Classical spins with Kitaev terms on the simple cubic lattice, with J₁ and K₂

The infinite simple cubic lattice consists of the integer points (x, y, z), with metric R² = x² + y² + z². Each site has a classical unit vector S in three dimensions, and each pair of class 1 has the energy J₁ S·S′ and each pair of class 2 has the energy K₂ S_γS′_γ. For the separation (x, y, z) from S to S′, n is the shortest integer vector along it, and γ is the axis on which n vanishes.

class | R² | example | pairs per site
1 | 1 | (0,0,0) to (1,0,0) | 3
2 | 2 | (0,0,0) to (1,1,0) | 6

Bound the ground-state energy per site, E₀, for (J₁, K₂) = (−5, −2), (−2, 3), (−2, 1) and (2, 3).

Lower bounds given as decimals are rounded down. Gaps come from the printed bounds.

The Luttinger–Tisza method relaxes |S| = 1 on every site to ⟨|S|²⟩ = 1 on average. The energy is then a quadratic form in Fourier modes, so E₀ ≥ min λ(k), where λ is the lowest eigenvalue of Λ = ½ Σ M e^(ik·r), summed over the separations r, with M the matrix of a bond S·MS′. Here k·r = ux + vy + wz. The nonzero upper entries are
Λ(x,x) = J₁(cos u + cos v + cos w) + 2K₂ cos v cos w
Λ(y,y) = J₁(cos u + cos v + cos w) + 2K₂ cos u cos w
Λ(z,z) = J₁(cos u + cos v + cos w) + 2K₂ cos u cos v

Symmetric points of the zone, with some exact eigenvalues, are:
k₁ = (0°, 0°, 0°): 3J₁ + 2K₂ (×3)
k₂ = (180°, 0°, 0°): J₁ − 2K₂ (×2), J₁ + 2K₂
k₃ = (180°, 180°, 0°): −J₁ − 2K₂ (×2), 2K₂ − J₁
k₄ = (180°, 180°, 180°): 2K₂ − 3J₁ (×3)

For (−5, −2), the largest singular value of M is 5 in class 1 and 2 in class 2, so term by term E₀ ≥ −3·5 − 6·2 = −27.
In floating point, λ = −19, −9, 1, 11 at the symmetric points. The least found is −19, at k₁. A grid of N steps along each reciprocal period misses at most B(2π/N)²/8, where B sums bounds on Λ's second derivatives in those phases. With B = 27, the grids N = 8, 64, 8192 (refined only where needed, in interval arithmetic) each have the least λ = −19, and so prove E₀ ≥ −21.1, −19.033, −19.0001, in 0.1 s.
Parallel spins along (1,0,0) have energies per site, coupling by coupling, of (−15, −4) and E = −19. So −19.0001 ≤ E₀ ≤ −19. Relative to the size of the upper bound, the gaps were 42% (terms) and 0.00053% (Luttinger–Tisza, all from the grid and rounding).

For (−2, 3), the largest singular value of M is 2 in class 1 and 3 in class 2, so term by term E₀ ≥ −3·2 − 6·3 = −24.
Here λ = 0, −8, −4, 12 at the symmetric points. The least found is −8, at k₂. With B = 24, the grids N = 8, 64, 8192 each have the least λ = −8, and so prove E₀ ≥ −9.9, −8.029, −8.0001, in 0.3 s.
Collinear spins with periods (1,0,0), (0,1,0), (0,0,2), pointing along [0,−1,0] at (0,0,0); [0,1,0] at (0,0,1), have energies (−2, −6) and E = −8. So −8.0001 ≤ E₀ ≤ −8. The gaps were 200% (terms) and 0.0013% (Luttinger–Tisza, all from the grid and rounding).

For (−2, 1), the largest singular value of M is 2 in class 1 and 1 in class 2, so term by term E₀ ≥ −3·2 − 6·1 = −12.
Here λ = −4, −4, 0, 8 at the symmetric points. The least found is −4, at k₁ and k₂. With B = 12, the grids N = 8, 64, 1024 each have the least λ = −4, and so prove E₀ ≥ −4.93, −4.015, −4.0001, in 10 s.
Parallel spins along (0,1,0) have energies (−6, 2) and E = −4. So −4.0001 ≤ E₀ ≤ −4. The gaps were 200% (terms) and 0.0025% (Luttinger–Tisza, all from the grid and rounding).

For (2, 3), the largest singular value of M is 2 in class 1 and 3 in class 2, so term by term E₀ ≥ −3·2 − 6·3 = −24.
Here λ = 12, −4, −8, 0 at the symmetric points. The least found is −8, at k₃. With B = 24, the grids N = 8, 64, 8192 each have the least λ = −8, and so prove E₀ ≥ −9.9, −8.029, −8.0001, in 0.3 s.
Collinear spins with periods (1,0,0), (0,1,1), (0,1,−1), pointing along [0,1,0] at (0,0,0); [0,−1,0] at (0,1,0), have energies (−2, −6) and E = −8. So −8.0001 ≤ E₀ ≤ −8. The gaps were 200% (terms) and 0.0013% (Luttinger–Tisza, all from the grid and rounding).